Closed-walk bounds for the Γ-matrix Kitaev model on a 4/9-depleted simple cubic lattice, K = (1, 1, 1, 1)

Spins 3/2, each with five anticommuting Hermitian matrices Γ that square to 1, sit on an infinite simple cubic lattice with 4/9 of its sites removed. Its 3D cell has five sites (A1, A2, B1, B2, C), and B1(−1,0,0) is B1 shifted by (−1,0,0) cells. Each cell's nine bonds form four symmetry classes:
class 1, K₁ = 1: A1–B1, A1–B1(−1,0,0), A2–B2, A2–B2(−1,0,0) (making chains)
class 2, K₂ = 1: B1–B2, B1–B2(−1,0,0) (making chains)
class 3, K₃ = 1: A1–C(0,−1,−1), A2–C (making three-site paths)
class 4, K₄ = 1: A1–A2(0,−1,0) (making dimers)
A site uses a different Γ for each of its bonds in H = Σ K ΓᵢΓⱼ. Bound the ground-state energy per site, e, without assuming a flux sector.

Bounds are rounded outwards (lower ones down, upper ones up), and any percentage after “over” down. Gaps come from the printed bounds.

Kitaev's mapping turns H into free Majorana fermions with conserved bond signs uᵢⱼ = −uⱼᵢ = ±1. For the best signs, e = −⟨|ε|⟩/2, averaged over the eigenvalues ε of Mᵢⱼ = iKuᵢⱼ. Row sums show |ε| ≤ 4. The moments μₙ = ⟨εⁿ⟩ count closed walks, and odd loops cancel against their reverses. Let w₁, w₂, w₃ be the mean product of iu around these loops, from −1 (π flux) to 1:
w₁: A2–B2–B1–B2(−1,0,0), two squares a cell
w₂: A1–B1–B2–A2–B2(−1,0,0)–B1(−1,0,0), two hexagons a cell
w₃: A1–B1–A1(1,0,0)–A2(1,−1,0)–B2(0,−1,0)–A2(0,−1,0), one hexagon a cell
With ΣK² = 4 at A1, 4 at B1 and 2 at C,
  μ₂ = 18/5
  μ₄ = 118/5 + (16/5)w₁
  μ₆ = 924/5 + (288/5)w₁ + (24/5)w₂ + (12/5)w₃
  μ₈ = 1582 + (3968/5)w₁ + (608/5)w₂ + (288/5)w₃ + (176/5)v
where −1 ≤ v ≤ 1 averages the nine further loops a cell that 8 steps can trace.

Cauchy–Schwarz gives e ≥ −√μ₂/2 ≥ −0.9487. An even polynomial that touches t = |ε| from above at 3/2 and 5/2 uses more:
  17775 + 15244t² − 1328t⁴ + 64t⁶ − 30720t = (2t − 3)²(2t − 5)²(79 + 32t + 4t²) ≥ 0.
Averaging gives 30720⟨|ε|⟩ ≤ 265699/5 − (2816/5)w₁ + (1536/5)w₂ + (768/5)w₃, which is at most 270819/5, at w₁ = −1, w₂ = 1 and w₃ = 1. So e ≥ −90273/102400 > −0.8816.

For a trial sector, take u = 1 along each bond as listed, but −1 on A1–B1(−1,0,0), A2–B2, A2–C and B1(0,0,1)–B2(−1,0,1), repeated by (1,0,0), (1,−1,−2) and (0,1,0). Then w₁ = −1, w₂ = 1 and w₃ = 1, and this sector has μ₄ = 102/5 and μ₆ = 672/5. Hölder's inequality gives e ≤ −√(μ₂³/μ₄)/2 ≤ −0.7561, and polynomials under |ε| of degree 8, 12 and 32 give −0.8180, −0.8345 and −0.8528. An uncertified band sum is −0.8544.

Any even polynomial above |ε| on [0, 4] bounds e from below once every loop is given its worst flux. A linear program picks one of each degree, and Sturm's theorem checks it. The last two columns describe the uncertified optimum, and like the gap they use the loop relations.
degree | loop types | e ≥ | with loop relations | relative gap to −0.8528 | touches at t | w₁, w₂, w₃
2 | 0 | −0.9487 | −0.9487 | 11% | 1.9 | –
4 | 1 | −0.9184 | −0.9184 | 7.7% | 1.7, 4.0 | −1
6 | 3 | −0.8771 | −0.8771 | 2.8% | 1.2, 2.6 | −1, 1, 1
8 | 7 | −0.8756 | −0.8731 | 2.4% | 1.1, 2.6, 4.0 | −1, 1, 1
10 | 23 | −0.8707 | −0.8627 | 1.2% | 0.8, 2.1, 2.9 | −0.95, 1, 1
12 | 75 | −0.8706 | −0.8610 | 0.96% | 0.7, 1.9, 2.8, 4.0 | −1, 1, 1
The 2144 loop relations at degree 12 are among the linear inequalities that follow when two loops' signs fix that of a third.

The best lower bound is the table's entry for degree 12 with loop relations, from a separate polynomial that isn't printed. So −0.8610 ≤ e ≤ −0.8528. At degree 12 with the loop relations, w₁ ≥ −0.55 would force e ≥ −0.8526, so over 77% of those squares have π flux; and w₂ ≤ 0.32 would force e ≥ −0.8526, so over 66% of those hexagons have zero flux. The 0.0082 between the bounds is too wide for this energy argument to fix the sign of w₃.